Two-sided bounds for a Dirac particle in the Hulthén potential

In the continuum in two dimensions (ħ = c = 1, unit mass), the radial Dirac equations are G′ + κG/r = (1 + E − V)F and F′ − κF/r = (1 − E + V)G, with V = −0.06/(e^(0.2r) − 1). The less singular solution is taken at r = 0. Bound the lowest level above −1 for κ = −1/2 and κ = −3/2. Errors are relative to the binding energy 1 − E.

Bounds are rounded outwards (lower ones down, upper ones up). Errors come from the printed numbers.

Eliminating F shows that Q = ∫[(G′ + κG/r)²/(1 + E − V) + (1 − E + V)G²] dr vanishes on an eigenfunction. Its denominator is positive for E > −1, as V ≤ 0. Completing the square with any guess y(r) for −F/G gives Q ≥ ∫(1 + y²)(L − E)G² dr, where L = V + (1 − y² + y′ − 2κy/r)/(1 + y²). So E ≥ inf L. Since Q falls as E rises, any G with Q < 0 at a trial energy under 1 puts a level below it (Talman's minimax). Averages are taken in G². From a simple start, and with coefficients from convex optimization, each step adds the term that does best and can be rounded and proved in interval arithmetic, with near ties going to the shorter formula. A few of the others, picked by rank, are compared with it, using unrounded and uncertified optima. The tables give L at a few radii, the lower bound's error, and the time to round and prove it. Errors are measured from the middle of a validated node count's interval.

Take κ = −1/2. As V ≥ −0.3/r, E ≥ √(1 − (0.3/0.5)²) ≥ 0.800 (17%).
1. With y = 1/3, L = V + (8/9 + 1/(3r))/(10/9) ≥ 0.8, tightest at r = ∞.
2. Adding 1/(5 + r) removes 89% of the error. That gain would be 99% as large with e^(−0.2r) and 18% with r/√(0.04 + r²). With y = 0.309 + 0.14/(5 + r), y′ + y/r = 0.309/r + 0.7/(r(5 + r)²) and L ≥ 0.8254, tightest at r ≈ 0.68 and ∞.
3. Adding r e^(−0.2r) removes 98% of the error. That gain would be 93% as large with e^(−0.5r) and 36% with r/(1 + r²). With y = 0.306 + 0.137/(5 + r) + 0.004355r e^(−0.2r), y′ + y/r = 0.306/r + 0.685/(r(5 + r)²) + 0.000871(10 − r)e^(−0.2r) and L ≥ 0.828442, tightest at r ≈ 0.35 and 2.2.
4. Adding r e^(−2r) removes 31% of the error. That gain would be 90% as large with r/√(0.25 + r²) and 36% with r/(0.0025 + r²). With y = 0.3062 + 0.13567/(5 + r) + 0.00433r e^(−0.2r) + 0.00018r e^(−2r), y′ + y/r = 0.3062/r + 0.67835/(r(5 + r)²) + 0.000866(10 − r)e^(−0.2r) + 0.00036(1 − r)e^(−2r) and L ≥ 0.828461, tightest at r ≈ 0.39 and 2.2.
A node count gives 0.82850285 < E < 0.82850286.
step | L(0.09) | L(0.47) | L(1.2) | L(2.6) | L(5) | error | time
1 | 0.830 | 0.830 | 0.829 | 0.827 | 0.825 | 17% | 20 ms
2 | 0.8469 | 0.8259 | 0.8264 | 0.8299 | 0.8334 | 1.8% | 90 ms
3 | 0.828704 | 0.828449 | 0.828475 | 0.828454 | 0.829072 | 0.035% | 0.2 s
4 | 0.828493 | 0.828465 | 0.828480 | 0.828473 | 0.829064 | 0.024% | 0.4 s
G = √r e^(−0.69r) has ⟨V⟩ ≈ −0.385443 and ⟨0.69²/(1.8369 − V)⟩ ≈ 0.222305, whose sum is below −0.1631, so E ≤ 0.8369 (4.9%). G = r^0.4 e^(−0.597r) has ⟨V⟩ ≈ −0.419250171 and ⟨(0.1/r + 0.597)²/(1.828504 − V)⟩ ≈ 0.247753922, whose sum is below −0.171496, so E ≤ 0.828504 (0.00067%). The Schrödinger equation gives about 0.8483, rest mass included, which these bounds exclude even without the node count.

Take κ = −3/2. As V ≥ −0.3/r, E ≥ √(1 − (0.3/1.5)²) ≥ 0.9797 (3760%).
1. With y = 0.114 − 0.111r/(20 + r), y′ + 3y/r = 0.342/r − 0.111(80 + 3r)/(20 + r)² and L ≥ 0.999162, tightest at r ≈ 7.0 and 38.
2. Adding r/(100 + r²) removes 86% of the error. That gain would be 94% as large with e^(−0.2r). With y = 0.1023 − 0.1069r/(20 + r) + 0.173r/(100 + r²), y′ + 3y/r = 0.3069/r − 0.1069(80 + 3r)/(20 + r)² + 0.346(200 + r²)/(100 + r²)² and L ≥ 0.999432, tightest at r ≈ 2.5, 9.6 and 31.
3. Adding e^(−0.05r) removes 40% of the error. That gain would be 95% as large with r/(2500 + r²). With y = 0.044 − 0.0275r/(20 + r) + 0.112r/(100 + r²) + 0.0576e^(−0.05r), y′ + 3y/r = 0.132/r − 0.0275(80 + 3r)/(20 + r)² + 0.224(200 + r²)/(100 + r²)² + 0.00288(60/r − 1)e^(−0.05r) and L ≥ 0.999449, tightest at r ≈ 9.5 and 29.
A node count gives 0.9994741 < E < 0.9994742.
step | L(3) | L(7.5) | L(16) | L(32) | L(70) | error | time
1 | 1.001793 | 0.999187 | 0.999490 | 0.999189 | 0.999381 | 59% | 0.1 s
2 | 0.999449 | 0.999451 | 0.999482 | 0.999434 | 0.999696 | 8.0% | 0.2 s
3 | 0.999477 | 0.999463 | 0.999480 | 0.999451 | 0.999591 | 4.8% | 0.3 s
G = r^(3/2) e^(−0.14r) has ⟨V⟩ ≈ −0.00992707 and ⟨0.14²/(1.999826 − V)⟩ ≈ 0.00975306, whose sum is below −0.000174, so E ≤ 0.999826 (67%). G = r^1.22 e^(−0.109r) has ⟨V⟩ ≈ −0.00948123 and ⟨(0.28/r + 0.109)²/(1.999637 − V)⟩ ≈ 0.00911790, whose sum is below −0.000363, so E ≤ 0.999637 (31%).

Without the node counts, the best bounds above put E(−3/2) − E(−1/2) between 0.17094 and 0.17118.